Ground-state bootstrap of a soft mode with two components

On the whole of ℝ², with ħ = 1, H = ½(p_x² + p_y²) + V and
  V = −(x² + y²) + 0.5(x² + y²)² + 2x²y² + 0.1(x² + y²)³ − x + 0.5xy.
Bound the ground energy E₀ on both sides.

Bounds, including derived ones, are rounded outwards (lower ones down, upper ones up). Widths, growth factors and percentages come from the printed numbers, and keep two significant digits.

Expanded, V = 0.1x⁶ + 0.3x⁴y² + 0.3x²y⁴ + 0.1y⁶ + 0.5x⁴ + 3x²y² + 0.5y⁴ − x² + 0.5xy − y² − x. The partial derivatives of V are
  V_x = 0.6x⁵ + 1.2x³y² + 0.6xy⁴ + 2x³ + 6xy² − 2x + 0.5y − 1
  V_y = 0.6x⁴y + 1.2x²y³ + 0.6y⁵ + 6x²y + 2y³ + 0.5x − 2y
Stationarity, ⟨[H, O]⟩ = 0, gives
  O = xp_x: ⟨p_x²⟩ = 0.6⟨x⁶⟩ + 1.2⟨x⁴y²⟩ + 0.6⟨x²y⁴⟩ + 2⟨x⁴⟩ + 6⟨x²y²⟩ − 2⟨x²⟩ + 0.5⟨xy⟩ − ⟨x⟩
  O = yp_y: ⟨p_y²⟩ = 0.6⟨x⁴y²⟩ + 1.2⟨x²y⁴⟩ + 0.6⟨y⁶⟩ + 6⟨x²y²⟩ + 2⟨y⁴⟩ + 0.5⟨xy⟩ − 2⟨y²⟩
  O = p_x: 0.6⟨x⁵⟩ + 1.2⟨x³y²⟩ + 0.6⟨xy⁴⟩ + 2⟨x³⟩ + 6⟨xy²⟩ − 2⟨x⟩ + 0.5⟨y⟩ − 1 = 0
  O = p_y: 0.6⟨x⁴y⟩ + 1.2⟨x²y³⟩ + 0.6⟨y⁵⟩ + 6⟨x²y⟩ + 2⟨y³⟩ + 0.5⟨x⟩ − 2⟨y⟩ = 0
So E₀ = ⟨ε⟩, with ε = 0.4x⁶ + 1.2x⁴y² + 1.2x²y⁴ + 0.4y⁶ + 1.5x⁴ + 9x²y² + 1.5y⁴ − 2x² + xy − 2y² − 1.5x.

Every state has ⟨O†O⟩ ≥ 0, and the ground state also has ⟨O†[H, O]⟩ ≥ 0, as O cannot lower its energy. For O = ∂_x + W, with a polynomial W, these are ⟨P⟩ ≥ 0 and ⟨N⟩ ≥ 0, where
  P = xV_x + W² − W_x, N = ½V_xx − 2WV_x + 0.5|∇W|², and likewise in the other variables.

From below:
  O = ∂_x − 0.67 + 0.72x + 0.15y + 0.29x² − 0.06xy + 0.41y² + 0.38x³ + 0.02x²y + 0.41xy² − 0.02y³: P₁ = 0.7444x⁶ + 0.0152x⁵y + 1.512x⁴y² + 0.0012x³y³ + 0.7673x²y⁴ − 0.0164xy⁵ + 0.0004y⁶ + 0.2204x⁵ − 0.034x⁴y + 0.547x³y² − 0.0444x²y³ + 0.3386xy⁴ − 0.0164y⁵ + 2.6313x⁴ + 0.108x³y + 6.8378x²y² + 0.045xy³ + 0.1621y⁴ − 0.0916x³ − 0.0262x²y + 0.023xy² + 0.1498y³ − 3.0102x² + 0.7564xy − 0.9369y² − 2.5448x − 0.141y − 0.2711
  O = ∂_y + 0.04 + 0.16x + 0.7y − 0.04x² + 0.46xy − 0.06y² − 0.02x³ + 0.47x²y + 0.03xy² + 0.38y³: P₂ = 0.0004x⁶ − 0.0188x⁵y + 0.8197x⁴y² + 0.013x³y³ + 1.5581x²y⁴ + 0.0228xy⁵ + 0.7444y⁶ + 0.0016x⁵ − 0.056x⁴y + 0.4324x³y² − 0.0592x²y³ + 0.346xy⁴ − 0.0456y⁵ − 0.0048x⁴ + 0.0856x³y + 6.884x²y² + 0.1084xy³ + 2.5356y⁴ − 0.0144x³ + 0.1288x²y + 0.6272xy² − 0.0536y³ − 0.4476x² + 0.7008xy − 2.6548y² − 0.4472x + 0.176y − 0.6984
  ε − 0.5P₁ − 0.5P₂ = 0.0276x⁶ + 0.0018x⁵y + 0.03415x⁴y² − 0.0071x³y³ + 0.0373x²y⁴ − 0.0032xy⁵ + 0.0276y⁶ − 0.111x⁵ + 0.045x⁴y − 0.4897x³y² + 0.0518x²y³ − 0.3423xy⁴ + 0.031y⁵ + 0.18675x⁴ − 0.0968x³y + 2.1391x²y² − 0.0767xy³ + 0.15115y⁴ + 0.053x³ − 0.0513x²y − 0.3251xy² − 0.0481y³ − 0.2711x² + 0.2714xy − 0.20415y² − 0.004x − 0.0175y + 0.48475
This is 0.35 plus a sum of squares, whose exact Gram matrix has size 10.
Hence E₀ ≥ 0.35.

From above:
  O = ∂_x + 2.6x − 0.1y − 0.3y² + 0.1x²y + 0.3xy² + 0.2y³: N₃ = −0.12x⁷y − 0.36x⁶y² − 0.48x⁵y³ − 0.72x⁴y⁴ − 0.6x³y⁵ − 0.36x²y⁶ − 0.24xy⁷ + 0.36x⁵y² + 0.72x³y⁴ + 0.36xy⁶ − 3.12x⁶ − 0.28x⁵y − 7.44x⁴y² − 1.76x³y³ − 6.72x²y⁴ − 2.28xy⁵ + 1.2x³y² + 3.6xy⁴ − 8.895x⁴ + 0.86x³y − 28.04x²y² + 2.12xy³ + 0.325y⁴ + 0.14x²y − 0.96xy² + 0.34y³ + 13.39x² − 2.54xy + 3.4y² + 5.2x − 0.14y + 2.385
  O = ∂_y + 0.2x + 3.2y + 0.3xy − 0.1x³ − 0.3x²y − 0.2xy²: N₄ = 0.12x⁷y + 0.36x⁶y² + 0.48x⁵y³ + 0.72x⁴y⁴ + 0.6x³y⁵ + 0.36x²y⁶ + 0.24xy⁷ − 0.36x⁵y² − 0.72x³y⁴ − 0.36xy⁶ + 0.96x⁵y − 0.24x⁴y² + 2.32x³y³ − 6.48x²y⁴ + 0.56xy⁵ − 3.84y⁶ − 3.6x³y² − 1.2xy⁴ + 0.49x⁴ − 2.2x³y − 37.28x²y² − 1.48xy³ − 11.28y⁴ − 0.09x³ − 0.51x²y + 1.02xy² − 0.06y³ + 1.825x² − 3.8xy + 15.805y² + 0.96x + 0.06y + 4.14
  −ε − 0.18N₃ − 0.18N₄ − 0.19V_x − 0.01V_y = 0.1616x⁶ − 0.1224x⁵y + 0.1824x⁴y² − 0.1008x³y³ + 1.176x²y⁴ + 0.3096xy⁵ + 0.2912y⁶ − 0.114x⁵ − 0.006x⁴y + 0.204x³y² − 0.012x²y³ − 0.546xy⁴ − 0.006y⁵ + 0.0129x⁴ + 0.2412x³y + 2.7576x²y² − 0.1152xy³ + 0.4719y⁴ − 0.3638x³ + 0.0066x²y − 1.1508xy² − 0.0704y³ − 0.7387x² + 0.1412xy − 1.4569y² + 0.7662x − 0.0606y − 0.9845
This is −1.9 plus a sum of squares, whose exact Gram matrix has size 9.
Hence E₀ ≤ 1.9.

Give weight 1 to x and y and weight 3 to each momentum. Both conditions, for all O up to a total weight, and stationarity, for products of two such O, form a semidefinite program in the moments. Its least and greatest ⟨H⟩ bound E₀, and its duals are checked exactly. The width between the bounds is relative to the zero-point energy, E₀ − min V ≈ 2.04.

constraints | free moments | lower | upper | width | seconds
⟨V⟩ with position moments only | 27 | −1.4365 | none | — | 0.02
weight 3, without ⟨O†[H, O]⟩ ≥ 0 | 24 | 0.38 | none | — | 0.03
weight 3 (12 operators) | 33 | 0.38 | 1.45 | 0.52 | 0.07
weight 4 (21 operators) | 60 | 0.5949 | 0.644 | 0.024 | 0.3
weight 5 (33 operators) | 94 | 0.60014 | 0.6036 | 0.0017 | 1
weight 6 (51 operators) | 126 | 0.6010977 | 0.60137 | 1.3×10⁻⁴ | 5
weight 7 (75 operators) | 177 | 0.60110396 | 0.60110406 | 4.9×10⁻⁸ | 13

Trial states give E₀ ≤ 0.666 (Hartree product) and E₀ ≤ 0.60110399 (44 oscillator states a variable). The bootstrap's upper bound passes the first at weight 4.

With constraints left out at weight 5, each bound's distance from the opposite end of the best interval, [0.60110396, 0.60110399], grows by the factor in brackets:

restriction | lower | upper
momenta appear in no product | 0.5921 (×9.3) | 1.08 (×190)
⟨O†[H, O]⟩ ≥ 0 only to weight 4, stationarity kept | 0.5974 (×3.8) | 0.6093 (×3.3)
⟨O†O⟩ only to weight 4 | 0.5981 (×3.1) | 0.629 (×11)
no O of weight 5 acts on x | 0.5953 (×6.0) | 0.633 (×13)
no O of weight 5 acts on y | 0.5957 (×5.6) | 0.633 (×13)

The same constraints bound other means. The further columns are uncertified.

mean of | certified at weight 5 | a loose optimum at weight 3, without ⟨O†[H, O]⟩ ≥ 0 | Hartree product state
x | [0.4122, 0.4195] | 0.27 | 0.40
y | [−0.0579, −0.0502] | −0.0077 | −0.061
x² | [0.4605, 0.4657] | 0.49 | 0.44
y² | [0.3040, 0.3079] | 0.43 | 0.28
xy | [−0.0369, −0.0336] | −0.050 | −0.024
x⁴ | [0.5038, 0.5110] | 0.51 | 0.45
p_x² | [0.9506, 0.9572] | 0.82 | 0.95

The covariance of x and y is in [−0.0163, −0.0093], so they are anticorrelated. A Gaussian with variances 0.25 and 0.27, centred at (0.38, −0.06), gives E₀ ≤ 0.717, above the best upper bound by 5.7% of the zero-point energy. The harmonic approximation min V + ½Σω, with min V ≈ −1.436 and ω ≈ 2.26, 2.94, gives 1.164, which is provably too high.